Delsarte–Yudin and Cohn–Woo three-point bounds for 9 particles on the sphere S³ with the logarithmic repulsion −ln r

N = 9 classical particles lie on the unit sphere in ℝ⁴, and r is the chord between two. The energy E sums −ln r over all 36 pairs, and E₀ is its minimum.

Bounds are rounded outwards (lower ones down, upper ones up). The percentages that pairs and triples leave or close come from the printed bounds.

With t = x·y = 1 − r²/2, a pair has f(t) = −½ ln(2 − 2t). The zonal polynomials of S³ are P₁ = t, P₂ = (4t² − 1)/3, P₃ = 2t³ − t, P₄ = (16t⁴ − 12t² + 1)/5, … By the addition theorem, each structure factor S_k = 1 + (2/9) Σ_pairs P_k(t) is a sum of squares. For h = Σ c_k P_k,
E = 40.5 c₀ − 4.5 h(1) + Σ_pairs (f − h) + 4.5 Σ_(k≥1) c_k S_k,
so E₀ ≥ 40.5 c₀ − 4.5 h(1) if h ≤ f and c₁, c₂, … ≥ 0.

Where should h touch f? The uniform moments are ⟨t^j⟩ = 0, 1/4, 0, 1/8, … If S₁ to S_m vanished, a particle's 8 partners would have Σ t^j = 9⟨t^j⟩ − 1 = −1, 5/4, −1, 1/8, … up to j = m. Rule m, the Gauss or Radau quadrature for these sums, puts w partners at each root t of a polynomial. As f's derivatives are nonnegative, its Hermite interpolant there is an h ≤ f. Each has c_k ≥ 0, and proves E₀ ≥ 4.5 Σ w f. The last column is the rule's own 1 + Σ w P_(m+1)(t), which no real configuration can make negative. All entries are calculated from the unrounded t and w.
m | polynomial | t (w) | f(t) | lower bound | S_(m+1)
1 | 8t + 1 | −1/8 (8) | −0.4055 | −14.597 | −1.5
2 | (t + 1)(28t − 1) | −1 (1.24), 1/28 (6.76) | −0.6931, −0.3284 | −13.860 | −0.48
3 | 16t² + 12t − 1 | −0.826 (1.78), 0.076 (6.22) | −0.6476, −0.3072 | −13.7878 | 2.3
At m = 4, the rule has a root outside (−1, 1). Rule 3 has S₅ = 1.7, S₆ = −0.16, S₇ = 0.95, S₈ = 1.3, S₉ = 1.5. Imposing S_k ≥ 0 up to k = 16 gives −13.7870.

For an explicit h of degree 3, round the nodes to −0.8, −0.8, 0.1, 0.1 (doubled where h is tangent). Calculated unrounded and shown to 5 decimals, f's divided differences are
order 0: −0.64047, −0.64047, −0.29389, −0.29389
order 1: 0.27778, 0.38508, 0.55556
order 2: 0.11923, 0.18942
order 3: 0.07799
h = −0.64047 + 0.27778(t + 0.8) + 0.11923(t + 0.8)² + 0.07799(t + 0.8)²(t − 0.1)
= −0.34693 + 0.50597t + 0.23621t² + 0.07799t³
= −0.28788 + 0.54497 P₁ + 0.17716 P₂ + 0.03899 P₃.
Here f − h = (t + 0.8)²(t − 0.1)² f⁽⁴⁾(ξ)/24 ≥ 0, h(1) = 0.47324 and E₀ ≥ −13.789.

Could real particles follow rule 3? Call its shells A, B. The polynomials ℓ_a = Σ ℓ_ak P_k that are 1 on shell a and 0 on the others are 0.084 − 1.1094 P₁, 0.916 + 1.1094 P₁. Sums of their products would be uniform averages, so a pair in shell c, at t, would carry 9 Σ ℓ_ak ℓ_bk P_k(t)/n_k − ℓ_a(1)δ_bc − ℓ_b(1)δ_ac triangles with the other sides a and b, where n_k = 1, 4 counts harmonics. The table uses the unrounded t and ℓ.
ab on c | Gram determinant | count
AA on A | −2.171 | −0.172
AB on A | −0.266 | 0.953
BB on A | 0.297 | 5.265
AA on B | −0.266 | 0.273
AB on B | 0.297 | 1.508
BB on B | 0.984 | 3.711
The count is negative for AA on A. The count is positive, although a negative determinant forbids the triangle, for AB on A and AA on B. About one particle, each of its B partners would see others at azimuthal cosines −0.836 (×1.508), 0.07 (×3.711), so (from the unrounded values) their structure factors on S² would start 0, 0, 0.3, 2.16, 1.97, −0.66, first negative at k = 6.

For three distinct particles x, y, z let u = x·y, v = x·z, p = y·z − uv and q = (1 − u²)(1 − v²). The zonal polynomials of the azimuths about x become Q₀ = 1, Q₁ = p, Q₂ = (3p² − q)/2, Q₃ = (5p³ − 3pq)/2, Q₄ = (35p⁴ − 30p²q + 3q²)/8, Q₅ = (63p⁵ − 70p³q + 15pq²)/8, … Averaged over triples, M_k[i, j] = 7⟨u^i v^j Q_k⟩ + ⟨u^(i+j) (1 − u²)^k⟩ is positive semidefinite, by the same addition theorem, and the Gram determinant requires q ≥ p². A semidefinite program adds this up to total degree D, and interval arithmetic verifies its bound.
D | moments | nearest shells t (w) with w > 0.06, uncertified | lower bound | seconds
6 | 22 | −1 (0.6), −0.71 (1.1), 0.02 (4.9), 0.23 (1.4) | −13.7677 | 0.1
8 | 40 | −1 (0.3), −0.84 (1.1), −0.25 (0.6), 0.0002 (4.2), 0.24 (1.7) | −13.7499 | 0.2
10 | 66 | …, −0.84 (0.7), −0.55 (0.5), −0.09 (2.2), 0.1 (3.4), 0.31 (0.7) | −13.7445 | 0.5
12 | 101 | …, −0.89 (0.4), −0.73 (0.5), −0.28 (0.9), 0.03 (4.3), 0.26 (1.4) | −13.7412 | 2.5
14 | 146 | …, −0.79 (0.6), −0.36 (0.6), −0.05 (2.5), 0.1 (2.5), 0.28 (1) | −13.7403 | 7.9
16 | 203 | …, −0.49 (0.2), −0.22 (1), 0.03 (3.9), 0.24 (1.5), 0.36 (0.1) | −13.7398 | 40

The best of 1000 numerical descents has, numerically, 2 kinds of site (5 + 4). Its pairs lie at t = −1 (×2), −0.809 (×5), 0 (×24), 0.309 (×5), where f = −0.6931, −0.6430, −0.3466, −0.1618 (at the unrounded t). Its verified energy gives −13.7398 ≤ E₀ ≤ −13.7276. Random positions average −9.000, so the correlation energy (the amount that the upper bound saves) is 4.728. Pairs alone leave 1.3% of the correlation energy. Triples close 32.5% of that at D = 6, 62.5% at D = 8, 71.5% at D = 10, 77.1% at D = 12, 78.6% at D = 14 and 79.5% at D = 16, leaving 0.26%.

At D = 8 the gain over pairs (uncertified) falls to 91% without M₀, 42% without M₁ and 61% without M₂. It stays above 95% without any one of q ≥ p², M₃ and M₄. At D = 16, S₁ to S₇ are 0, 0.0099, 0.065, 2.5, 0.81, 0.85, 0.51 in the relaxed optimum (where 0 means under 10⁻⁴) and 0, 0.037, 0, 2.5, 0.93, 0.52, 0.69 in the trial. On the trial, the certificate's slack comes from M₂ (83%), M₀ (14%) and smaller terms (3%). No pair's slack can exceed the gap, so interval bounds on it show that a ground state has every r ≥ 0.35.